Heat-bath dynamics of the paths of a 3-state Markov chain

A doubly infinite sequence of the letters a, b, c is a stationary Markov chain, whose transition matrix is [[4,0,1], [2,2,1], [1,2,2]]/5. At rate 1 each site is redrawn given all the others. Bound the generator's gap Δ in equilibrium.

All bounds are rounded outwards (lower ones down, upper ones up). The percentage width comes from the printed bounds, as does the percentage after “at least”, which is rounded down.

Minus the generator is H = Σhᵢ, with projectors hᵢ = 1 − (conditional average over site i). In each context, with a dot for that site, the odds of a:b:c are
16:0:1 in a·a
2:0:1 in a·c
8:4:1 in b·a
0:2:1 in b·b
1:1:1 in b·c
2:2:1 in c·a
0:1:1 in c·b
1:2:4 in c·c
Elsewhere its value is forced.
The moves connect all fillings of 2 or more sites, so only constants are invariant.

Path coupling gives Δ ≥ κ if a one-site difference between two copies always heals faster, by κ, than it spreads. The same update rule extends to forbidden configurations, so the copies may pass through those. The difference heals at rate 1, and spreads at the total variation by which it shifts a neighbour's law. When the site beyond is a, b, c, that is:
difference | left | right | worst total
a/b | 16/17, 8/13, 2/5 | 72/221, 2/3, 1/3 | 82/51
a/c | 14/51, 11/39, 13/35 | 46/85, 1/2, 11/21 | 543/595
b/c | 2/3, 1/3, 3/14 | 14/65, 1/6, 5/21 | 19/21
So κ = 1 − 82/51 = −31/51, which fails.

H² is H plus anticommutators, and only nearby ones can be negative. They obey {hᵢ,hⱼ} ≥ −c(hᵢ + hⱼ), with c the largest canonical correlation below 1 between the two sites, given the rest. The leading cases, one for each nonzero value:
context | joint weights | c²
a··a | [[32,0,2], [0,0,0], [2,2,1]] | 120/289
a··b | [[0,0,2], [0,0,0], [0,1,1]] | 2²/(2·2·1·3) = 1/3
a··c | [[16,0,8], [0,0,0], [1,2,4]] | 0.334
b··a | [[16,0,1], [8,4,1], [2,2,1]] | 25857x² − 6456x + 80 = 0, x = 0.237
b··b | [[0,0,1], [0,2,1], [0,1,1]] | 2/9
b··c | [[8,0,4], [4,4,4], [1,2,4]] | 7371x² − 1872x + 50 = 0, x = 0.224
c··a | [[16,0,1], [16,8,2], [8,8,4]] | 38675x² − 7779x + 100 = 0, x = 0.187
c··b | [[0,0,1], [0,4,2], [0,4,4]] | 3/28
c··c | [[2,0,1], [2,2,2], [1,2,4]] | 882x² − 183x + 5 = 0, x = 0.175
So c ≤ 0.645: H² ≥ (1 − 2c)H has coefficient −0.29 and fails.

The transfer matrix on a, b, c is [[4,0,1], [2,2,1], [1,2,2]]/5. From (5x − 1)(5x − 2)(x − 1) = 0 its top eigenvalue is 1, with left vector (7, 2, 3) and right (1, 1, 1). So P(aa) = 7/15, P(ac) = 7/60, P(ba) = 1/15, P(bb) = 1/15, P(bc) = 1/30, P(ca) = 1/20, P(cb) = 1/10, P(cc) = 1/10.

Upper bounds. A test function Σₓe^(ikx)uₓ gives Δ ≤ f/S, its Dirichlet form over its variance, per site. Below, [w] is 1 where the string w occurs and 0 elsewhere. For u = [a] at k = 0, f sums probability × rate × |change|² over one direction of each move that contributes: a(c→a)a 7/300 × 16/17 × 1; a(c→a)c 7/150 × 2/3 × 1; b(b→a)a 2/75 × 8/13 × 1; b(b→a)c 1/75 × 1/3 × 1; b(c→a)a 1/150 × 8/13 × 1; b(c→a)c 1/75 × 1/3 × 1; c(b→a)a 1/25 × 2/5 × 1; c(b→a)c 1/50 × 1/7 × 1; c(c→a)a 1/50 × 2/5 × 1; c(c→a)c 1/25 × 1/7 × 1. S is the Fourier sum of the covariances at all distances. The best few distinct bounds from each length of string, with k the best multiple of π/2 or π/3 for each u:
u | mean | covariance at distance 0, 1, … | k | S | f | Δ ≤
[a] | 7/12 | 35/144, 91/720, 203/3600 | 0 | 595/864 | 0.11505 | 0.168
[b] | 1/6 | 5/36, 7/180, 11/900 | 0 | 55/216 | 0.0945 | 0.372
[a] − [b] | 5/12 | 83/144, 211/720, 467/3600 | 0 | 1387/864 | 0.289 | 0.181
[a] − [c] | 1/3 | 13/18, 13/45, 26/225 | 0 | 91/54 | 0.396 | 0.235
[aa] | 7/15 | 56/225, 7/45, 91/1125 | 0 | 1141/1350 | 0.1635 | 0.194
[ac] | 7/60 | 371/3600, −49/3600, −161/18000 | π/3 | 51/475 | 0.0705 | 0.657
[aaa] | 28/75 | 1316/5625, 896/5625, 112/1125 | 0 | 0.934 | 0.216 | 0.232
[aac] | 7/75 | 476/5625, −49/5625, −49/5625 | π/3 | 0.0966 | 0.0655 | 0.679
Optimizing u on 2, 3, 4, 5, 6 sites (5, 13, 34, 89, 233 parameters, 0.3 s) gives Δ ≤ 0.1596, 0.15565, 0.15520, 0.15513, 0.15512 at k = 0.

Lower bounds. Let εₘ be the least nonzero level of m consecutive terms with the worst fixed boundary. Terms more than 1 apart commute, so their products are ≥ 0, and ‖h‖ ≤ 1. Squaring the block and adding its translates, as Knabe did, then gives Δ ≥ (mεₘ − 1)/(m − 1). Gosset and Mozgunov's weights j(m + 1 − j) on the terms give (28/27)(ε₆ − 3/28) at m = 6. A semidefinite program also finds a γ for which H² − γH splits into positive m-term pieces and positive distant products, so Δ ≥ γ.
m | largest matrix | εₘ ≥ | that boundary | Knabe | Gosset–Mozgunov | unknowns in the program | γ | seconds
2 | 8 | 0.3556 | a…a | none | none | 16 | 0.106 | 0.04
3 | 21 | 0.2582 | a…a | none | none | 155 | 0.1487 | 0.09
4 | 55 | 0.2173 | a…a | none | 0.0205 | 1180 | 0.1538 | 0.8
5 | 144 | 0.1965 | a…a | none | 0.0586 | 8394 | 0.15475 | 92
6 | 377 | 0.1846 | a…a | 0.0215 | 0.0803 | – | not run | 0.4

So 0.15475 ≤ Δ ≤ 0.15512, a width of 0.24% of the upper bound. The level ε₆ exceeds Δ by at least 19%.